The spin of four strongly repelling electrons on a seven-site cluster with 14 bonds

The seven sites have one orbital each, and the 14 bonds are 1–2–3–4–5–6, 1–3, 1–4, 1–6, 2–4, 2–5, 2–6, 2–7, 3–7 and 4–6. The Hamiltonian is H = −t Σ hᵢⱼ + U Σ nᵢ↑nᵢ↓, where hᵢⱼ = Σσ (c†ᵢσ cⱼσ + h.c.) hops along a bond. Here t = −1, so energies are in units of |t|.

This finite Hubbard model holds four electrons, and E(S) is its lowest energy with total spin S. Which spin does the ground state have at large U, and from which U on can that be proved?

Each U that suffices for the proof is rounded up, as are bounds marked ≤, and any U up to which a trial state wins is rounded down. Ratios and percentages come from the printed numbers.

The one-electron levels are −1.818249, −1.687088, −1.383551, −0.636801, 0.159202, 1.085896 and 4.280591. The fully polarized state fills the lowest four, for an energy of −5.5257 at any U. Let T be the hopping, P project on states with no doubly occupied site, and Q = 1 − P. At U = ∞ only PTP is left.

S | multiplets in P | in Q | lowest of T | lowest of PTP
0 | 70 | 126 | −7.0107 | −5.1944
1 | 105 | 105 | −6.7071 | −5.3153
2 | 35 | 0 | −5.5257 | −5.5257

The quintet wins at U = ∞, and since that state feels no repulsion, its energy E* ≈ −5.5257 is an upper bound at every U. For another spin, let γ be the height of PTP above E*, and κ the depth of T below E*, so that Q(H − E*)Q ≥ U − κ. With B = QTP, the Schur complement shows that this spin lies above E* once U > κ + ‖B(PTP − E*)⁻¹B†‖, and more crudely once U > κ + ‖B‖²/γ. For S = 1 the crude value is about 1.1814 + 20.522/0.2104. Keeping all of QHQ gives the exact U at which the spin passes E*. Each value is rounded up and verified (0.08 s in all), and covers every larger U.

S | κ | γ | ‖B‖² | U that suffices: crude | with the resolvent | with all of QHQ
0 | 1.4850 | 0.3313 | 24.816 | 76.4 | 14.1 | 9.62
1 | 1.1814 | 0.2104 | 20.522 | 98.8 | 15.6 | 11.9

So the ground state is a quintet for every U ≥ 11.9. The crude test asks for 8.3 times that, and the resolvent for 1.31 times. Trial states show where full polarization fails. Moving the top electron to the lowest orbital with its spin reversed gains 1.1814, and costs U times the double occupancy Σ⟨nᵢ↑⟩⟨nᵢ↓⟩ = 0.385×0.278 + 0.641×0.128 + 0.428×0.175 + 0.456×0.027 + 0.359×0.088 + 0.414×0.121 + 0.317×0.182 ≈ 0.416. A Gutzwiller factor g on the doubly occupied amplitudes trades one for the other.

g | ⟨T⟩ − E* ≤ | double occupancy ≤ | beats E* for U <
1 | −1.1814 | 0.41602 | 2.83
0.7 | −1.0410 | 0.25875 | 4.02
0.5 | −0.7349 | 0.15118 | 4.86
0.3 | −0.2124 | 0.06026 | 3.52
0.2 | 0.1280 | 0.02771 | never

The best state with one reversed spin beats E* up to U = 11.8. The threshold for full polarization therefore lies between 11.8 and 11.9. The table's best Gutzwiller state gets to 41% of the latter. Uncertified values of E(S) − E*, for the spins that depend on U, are:

U | S = 0 | S = 1
0.5 | −1.209 | −0.991
1 | −0.991 | −0.832
2 | −0.679 | −0.593
5 | −0.235 | −0.234
10 | 0.011 | −0.035
20 | 0.161 | 0.082
50 | 0.260 | 0.158

Other electron numbers N < 7 go the same way.

N | E* | other S | κ | γ | ‖B‖² | U with the resolvent | with all of QHQ
2 | −3.5053 (S = 1) | 0 | 0.1312 | 0.1619 | 17.95 | 4.93 | 1.3
3 | −4.8889 (S = 3/2) | 1/2 | 0.4347 | 0.3201 | 19.72 | 6.7 | 2.85
5 | −5.3665 (S = 5/2) | 1/2 | 3.0277 | 0.3306 | 25.88 | 24 | 18.9
5 | the same | 3/2 | 1.9774 | 0.1225 | 20.31 | 32.1 | 28
6 | −4.2806 (S = 3) | 0 | 5.4972 | 0.6984 | 27.29 | 25.2 | 18.4
6 | the same | 1 | 4.7504 | 0.3206 | 24.58 | 31.4 | 25.4
6 | the same | 2 | 2.9041 | 0.0800 | 18.34 | 53.2 | 49.1